Anisotropic chiral two-photon Rabi model: bounds on ⟨a†a⟩

A doublet (σz = ±1, σ₊ = σ₋† = |↑⟩⟨↓|) couples to untruncated oscillators a and b. In units of a's quantum,
H = a†a + b†b + 0.1σz + 0.2(a²σ₊ + a†²σ₋) + 0.4(b†²σ₊ + b²σ₋).
Enclose ⟨a†a⟩ in the lowest of the states that H connects to |0,0,↓⟩ (no quanta in a, none in b).

Bounds are rounded outwards (lower ones down, upper ones up), and pivots are rounded down. Widths come from the printed numbers.

a²σ₊ annihilates |0,0,↓⟩, and b†²σ₊ and a†²σ₋ alternately generate |0,0,↓⟩, |0,2,↑⟩, |2,2,↓⟩, |2,4,↑⟩, |4,4,↓⟩, …. In this chain d(n) = ⟨n|H|n⟩ and β(n) = ⟨n−1|H|n⟩², counting sites from 0.
|2j,2j,↓⟩: d(2j) = 2j + 2j − 0.1 = 4j − 0.1, β(2j) = 0.04(2j)(2j−1).
|2j,2j+2,↑⟩: d(2j+1) = 2j + (2j+2) + 0.1 = 4j + 2.1, β(2j+1) = 0.16(2j+2)(2j+1).
Thus d = −0.1, 2.1, 3.9, 6.1, 7.9, 10.1, 11.9, 14.1, … and β = 0, 0.32, 0.08, 1.92, 0.48, 4.8, 1.2, 8.96, ….

The lowest state is a trial state for H + εa†a, whose lowest level therefore obeys E(ε) ≤ E(0) + ε⟨a†a⟩. So E(0) is needed from above, and E(±ε) from below. The state ψ = (50, −12, 1) has Σψ² = 2645 and Σdψ² = −250 + 302.4 + 3.9 = 56.3, and the links subtract 2(600√0.32 + 12√0.08) ≥ 685.61, so ⟨H⟩ ≤ (56.3 − 685.61)/2645 ≤ −0.2379. Its own value of a†a, (2)/2645 ≈ 7.56e-4, is no bound.

For ε = 0.05, d(2j) = 4.1j − 0.1 and d(2j+1) = 4.1j + 2.1. For any weight q > 0, a link can lower the energy by at most qψ(n)² + (β/q)ψ(n−1)², by a completed square. So H ≥ diag R, with R(n) = d(n) − q(n) − β(n+1)/q(n+1) and q(0) = 0. The weights q(2j) = 1.25(2j) and q(2j+1) = 1.25(2j+2) give
R(2j) = 4.1j − 0.1 − 1.25(2j) − 0.128(2j+1) = 1.344j − 0.228,
R(2j+1) = 4.1j + 2.1 − 1.25(2j+2) − 0.032(2j+1) = 1.536j − 0.432.
Beyond site 3, R(n) ≥ R(4) = 2.46 ≥ x = −0.2382, so there the pivots of H − x, eliminated inwards by p(n) = d(n) − x − β(n+1)/p(n+1), are at least q(n). From q(4) = 5, rounding down:
p(3): 6.4382 − 0.48/5 → 6.3422
p(2): 4.2382 − 1.92/6.3422 → 3.9354
p(1): 2.3382 − 0.08/3.9354 → 2.3178
p(0): 0.1382 − 0.32/2.3178 → 0.0001
All are positive, so E(0.05) ≥ −0.2382.

For ε = −0.05, d(2j) = 3.9j − 0.1 and d(2j+1) = 3.9j + 2.1. The same q gives R(2j) = 1.144j − 0.228 and R(2j+1) = 1.336j − 0.432. Beyond site 3, R(n) ≥ R(4) = 2.06 ≥ x = −0.2383, and from q(4) = 5:
p(3): 6.2383 − 0.48/5 → 6.1423
p(2): 4.0383 − 1.92/6.1423 → 3.7257
p(1): 2.3383 − 0.08/3.7257 → 2.3168
p(0): 0.1383 − 0.32/2.3168 → 0.0001
So E(−0.05) ≥ −0.2383.

Hence ⟨a†a⟩ ≥ (−0.2382 + 0.2379)/0.05 = −0.006 (which is trivial) and ⟨a†a⟩ ≤ (−0.2379 + 0.2383)/0.05 = 0.008. With more digits in the energies, and ⟨a†a⟩ ≈ 6.43e-4 as the scale:
last site kept | ε | lower | upper | width/⟨a†a⟩
1 | ±0.1 | −0.018 | 0.018 | 56
1 | ±0.01 | −0.18 | 0.18 | 560
1 | ±0.001 | −1.80 | 1.80 | 5599
3 | ±0.1 | 0.00059 | 0.00070 | 0.17
3 | ±0.01 | 0.00049 | 0.00079 | 0.47
3 | ±0.001 | −0.0008 | 0.0021 | 4.5
5 | ±0.1 | 0.000608 | 0.000682 | 0.12
5 | ±0.01 | 0.0006392 | 0.0006468 | 0.012
5 | ±0.001 | 0.0006416 | 0.0006443 | 0.0042

The curvature −E″(0) ≈ 7.3e-4 adds about 7.3e-4|ε| to the width at small ε, while errors in the energies are divided by |ε|. From the row with last site 5 and ε = ±0.001, 0.0006416 ≤ ⟨a†a⟩ ≤ 0.0006443.